A trapped atom with Weyl spin–orbit coupling

A spin-½ particle in three continuum dimensions has H = ½p² + ½r² + 0.25σ·p + 0.1σ·L, with Pauli matrices σ and ħ = m = 1. Enclose E, the third level of total angular momentum J = 5/2.

Bounds, including intermediate ones, are rounded outwards (lower ones down, upper ones up). Relative gaps and percentages come from the printed numbers.

The oscillator states (n, ℓ) in this sector have ℓ = 2 or 3, and energy 2n + ℓ + 3/2. On them σ·L = 2 and −4. The term in σ·p joins (n, 2) to (n, 3), with the squared element 0.0625(n + 7/2), and (n, 3) to (n + 1, 2), with 0.0625(n + 1). The sector is a chain with energies aᵢ and bonds bᵢ from i to i + 1:
i | n, ℓ | aᵢ | bᵢ²
0 | 0, 2 | 3.7 | 7/32
1 | 0, 3 | 4.1 | 0.0625
2 | 1, 2 | 5.7 | 9/32
3 | 1, 3 | 6.1 | 0.125
4 | 2, 2 | 7.7 | 0.34375
5 | 2, 3 | 8.1 | 0.1875
6 | 3, 2 | 9.7 | 0.40625
7 | 3, 3 | 10.1 | 0.25

Cutting the chain gives upper bounds. For lower bounds, Cauchy–Schwarz trades each bond b of the tail for shifts −w and −b²/w of its two sites. If the tail then stays above ε, there are at most as many levels below ε as negative pivots dᵢ = aᵢ − ε − bᵢ²/dᵢ₊₁.

Keep 3 sites, with w alternating between 0.41 and 0.065 from b₂ on. Site 3 becomes 6.1 − 0.065 − (9/32)/0.41 ≥ 5.34, and site 4 becomes 7.7 − 0.41 − 0.125/0.065 ≥ 5.36. Every two sites these rise by 1.8 and 1.0. At ε = 5.34:
  d₂ = 0.36 − 0.41 ≈ −0.0500
  d₁ = −1.24 + 0.0625/0.0500 ≈ 0.0100
  d₀ = −1.64 − (7/32)/0.0100 ≈ −24
With two negative pivots, E ≥ 5.34. The plain cut at ε = 5.75 has
  d₂ = −0.05
  d₁ = −1.65 + 0.0625/0.0500 ≈ −0.400
  d₀ = −2.05 + (7/32)/0.400 ≈ −1.5
With three negative pivots, E ≤ 5.75.

Keep 6 sites, with w alternating between 0.044 and 0.087 from b₅ on. Site 6 becomes 9.7 − 0.087 − 0.1875/0.044 ≥ 5.351636, and site 7 becomes 10.1 − 0.044 − 0.40625/0.087 ≥ 5.386459. Every two sites these rise by 0.58 and 1.3. At ε = 5.350325:
  d₅ = 2.749675 − 0.044 ≈ 2.705675
  d₄ = 2.349675 − 0.34375/2.705675 ≈ 2.2226272
  d₃ = 0.749675 − 0.125/2.2226272 ≈ 0.69343525
  d₂ = 0.349675 − (9/32)/0.69343525 ≈ −0.055914419
  d₁ = −1.250325 + 0.0625/0.055914419 ≈ −0.13254534
  d₀ = −1.650325 + (7/32)/0.13254534 ≈ 0.000054
With two negative pivots, E ≥ 5.350325. The plain cut at ε = 5.350344 has
  d₅ = 2.749656
  d₄ = 2.349656 − 0.34375/2.749656 ≈ 2.224640362
  d₃ = 0.749656 − 0.125/2.224640362 ≈ 0.6934671426
  d₂ = 0.349656 − (9/32)/0.6934671426 ≈ −0.055914766
  d₁ = −1.250344 + 0.0625/0.055914766 ≈ −0.1325713
  d₀ = −1.650344 + (7/32)/0.1325713 ≈ −0.00029
With three negative pivots, E ≤ 5.350344.

In exact arithmetic, with gaps relative to the oscillator energy 1:
sites | first w | lower | upper | relative gap | seconds
3 | 0.41 | 5.34 | 5.75 | 0.41 | 0.03
4 | 0.057 | 5.350 | 5.370 | 0.020 | 0.04
5 | 0.13 | 5.3502 | 5.3514 | 0.0012 | 0.04
6 | 0.044 | 5.350325 | 5.350344 | 1.9e-5 | 0.04
8 | 0.04 | 5.3503251390 | 5.3503251423 | 3.3e-9 | 0.04

The eigenstate's weights on sites 0 to 5 are about 0.00243, 0.03024, 0.60443, 0.35353, 0.00895 and 4.2e-4 (uncertified). Second-order perturbation theory from site 2 gives 5.7 + 0.0625/1.6 − (9/32)/0.4 ≈ 5.036, which is below the best lower bound by 31% of 1.

The lowest level at four values of J:
J | without σ·p | lower | upper
1/2 | 1.5 | 1.39304 | 1.39305
3/2 | 2.6 | 2.39780 | 2.39781
5/2 | 3.7 | 3.38258 | 3.38259
7/2 | 4.8 | 4.34918 | 4.34919
Of these, J = 1/2 is the lowest.